Error bounds on the electric field gradient at N9 in 2,2′-bipyrrole

2,2′-Bipyrrole, C₈H₈N₂, has the SMILES c1c[nH]c(-c2ccc[nH]2)c1, whose order numbers its heavy atoms. It is held planar, with these (y, z) in Å and their images under (y, z) → (−y, −z): C1 (−0.66, −2.91), C2 (0.71, −2.85), N3 (1.07, −1.53), C4 (−0.05, −0.72), C6 (1.15, 1.58). Hydrogens lie on the outer bisectors, with C–H = 1.09 Å and N–H = 1.01 Å. Ĥ is the Coulomb Hamiltonian of 8 of its 12 valence π electrons (62 electrons in all are frozen) in 8 orbitals: π₃² π₄² π₅² π₆² of Hartree–Fock (RHF) in 6-31G, and the 4 virtual π combinations closest to the STO-3G space. Its rounded integrals define a finite-basis problem, not the continuum one. Energies are in mEh, with totals counted from E(RHF) = −416.309 Eh. The Fock levels are π₃ −355 (17% each on C4 and C5), π₄ −351, π₅ −344 (24% each on C1 and C7), π₆ −247 (18% each on C2 and C8), π₇ 211 (15% each on C10 and C6), π₈ 322 (20% each on C2 and C8), π₉ 349 (23% each on C1 and C7) and π₁₀ 414 (25% each on C4 and C5). Percentages are uncertified weights of orbitals on atoms and, below, of vectors in excitations i → a of the RHF determinant (only the largest are listed).

ψ is the lowest of 900 ¹Ag states (in C₂h), and A is the electric field gradient at N9, Σq(3x² − r²)/r⁵ over all other charges q, about that nucleus, averaged over its C₂h images (in a.u.). Operators are projected on these states. Atomic orbitals are the valence STO-3G functions, projected on all valence π orbitals, inactive ones included, and Löwdin-orthogonalized. Enclose ⟨A⟩ in ψ from the means E, a and standard deviations σ, Δ of Ĥ, A in trial states φ: configuration interaction truncated by excitation rank. A sharp floor under the second level may be used. Bounds are rounded outwards. Widths are taken from the printed bounds; other table entries, intermediate steps and diagnostics use unrounded values.

As an exception, ratios quoted in the text come from the printed numbers. Bounds on sin θ and the margin after ± are rounded up, and the worst-case cos θ down.

The one-electron matrix of A has the rounded eigenvalues −0.806, −0.678, 0.006 (×2), 0.007 (×2), 0.012, 0.014, and the nuclei and frozen electrons add 0.633. Filling the unrounded ones from either end with 4 pairs gives A₋ = −2.32 ≤ A ≤ A₊ = 0.72. Shell by shell, RHF gives 0.6327 (nuclei and frozen electrons) − 2×0.1756 (π₃) − 2×0.3157 (π₄) − 2×0.2060 (π₅) − 2×0.0057 (π₆) ≈ −0.773. The determinant's Δ² = 2×0.292² (π₄ → π₈) + 2×0.283² (π₅ → π₇) + 2×0.263² (π₃ → π₇) + 2×0.163² (π₄ → π₁₀) + 2×0.0894² (π₅ → π₉) + 2×0.0869² (π₃ → π₉) + … ≈ 0.751², and its σ² = 243² is 7.1% π₃ π₆ → π₇ π₁₀, 6.6% π₄ π₅ → π₈ π₉ and 4.9% π₅ π₆ → π₈ π₉. The second ¹Ag level (36% π₅ → π₇), rounded down, is β = 229. A verified Cholesky factorization of Ĥ − β plus a rank-one term proves that only ψ lies below it (this step needs the whole matrix, and is not timed below).

Write ψ = φ cos θ + χ sin θ, with χ ⊥ φ. Any admixture of levels above β adds to the spread of φ's energy, so (Temple, Eckart) tan θ ≤ σ/(β − E), which for CISD is 79.85/(229 + 66.3): at worst, sin θ = 0.261 and cos θ = 0.9653. If B ⪰ 0 has mean b in φ, Cauchy–Schwarz gives ⟨B⟩ ≥ ⟨ψ|B|φ⟩²/b ≥ (b cos θ − Δ sin θ)²/b for a positive bracket (Weinhold). Here a = −0.801 and Δ = 0.7189. For B = A + 2.32 the bracket is 1.519×0.9653 − 0.7189×0.261 = 1.279, so ⟨A⟩ ≥ −2.32 + 1.279²/1.519 ≈ −1.25. For B = 0.72 − A the bracket is 1.521×0.9653 − 0.7189×0.261 = 1.281, so ⟨A⟩ ≤ 0.72 − 1.281²/1.521 ≈ −0.35. Without Δ, the bound a ± (A₊ − A₋) sin θ = −0.801 ± 0.794 is 1.8 times as wide.

The same steps for each trial state, with the milliseconds taken to find it, give:
φ | dimension | ms | E | σ | a | Δ | sin θ ≤ | lower | upper
RHF | 1 | <0.1 | 0.0 | 243 | −0.773 | 0.751 | 0.729 | −2.15 | 0.57
CISD | 81 | 0.5 | −66.3 | 79.8 | −0.801 | 0.719 | 0.261 | −1.25 | −0.35
CISDT | 289 | 4 | −66.7 | 77.2 | −0.806 | 0.719 | 0.253 | −1.24 | −0.37
CISDTQ | 611 | 28 | −70.5 | 15.1 | −0.810 | 0.716 | 0.0505 | −0.89 | −0.73
CISDTQ5 | 819 | 56 | −70.5 | 13.9 | −0.811 | 0.716 | 0.0463 | −0.88 | −0.74
CISDTQ56 | 891 | 74 | −70.6 | 1.49 | −0.811 | 0.716 | 0.00499 | −0.818 | −0.803

The RHF value, −0.7732, is first excluded by CISDTQ56, and that proves that correlation in this space lowers ⟨A⟩ by 0.029 to 0.045 a.u. ⟨A⟩ is negative, as CISD is the first to prove. The width at CISDTQ56 is 40% of 0.0375, the distance from RHF's −0.7732 to the uncertified true −0.8107.

Diagonalization (uncertified) gives E₀ = −70.63 and ⟨A⟩ = −0.8107, and locates the slack. For some of the trial states, the table compares the bound on sin θ that an exact E₀ would allow with the true value, and then shows what the error χ is made of and how much it changes ⟨A⟩:
φ | E − E₀ | Eckart's √((E − E₀)/(β − E₀)) | true sin θ | χ | unsigned cosine of χ and (A − a)φ | linear term, sin 2θ ⟨χ, Aφ⟩ | ⟨A⟩ − a
CISD | 4.3 | 0.12 | 0.058 | 78% quadruples | 0.11 | −0.0095 | −0.010
CISDT | 3.9 | 0.12 | 0.055 | 89% quadruples | 0.048 | −0.0037 | −0.0044
CISDTQ | 0.10 | 0.019 | 0.0070 | 74% 6-fold excitations | 0.040 | −0.00040 | −0.00041
CISDTQ5 | 0.083 | 0.017 | 0.0061 | 96% 6-fold excitations | 0.010 | −8.8×10⁻⁵ | −9.5×10⁻⁵
CISDTQ56 | 0.00074 | 0.0016 | 0.00050 | 72% 8-fold excitations | 0.0047 | −3.3×10⁻⁶ | −3.3×10⁻⁶

At CISDT, the bound on sin θ is 4.6 times the truth: it allows for an error only 300 above E₀, while the root-mean-square excitation is 1410. For CISDT, (A − a)φ is 91% singles and χ mainly quadruples, and taking the two as parallel overstates the linear term 21-fold.

With CISDTQ56's sin θ ≤ 0.00499, other observables are bounded too:
observable | range | RHF | a | Δ | lower | upper
quadrupole moment Θ_xx, ½Σq(3x² − r²) over all charges q, about the centre of nuclear charge (in ea₀²) | [−49.3, 31.7] | −12.01 | −11.95 | 8.61 | −12.05 | −11.86
π population of C6, the number of electrons in its atomic orbital, averaged over its C₂h images | [0.16, 2] | 1.1235 | 1.1133 | 0.398 | 1.1092 | 1.1173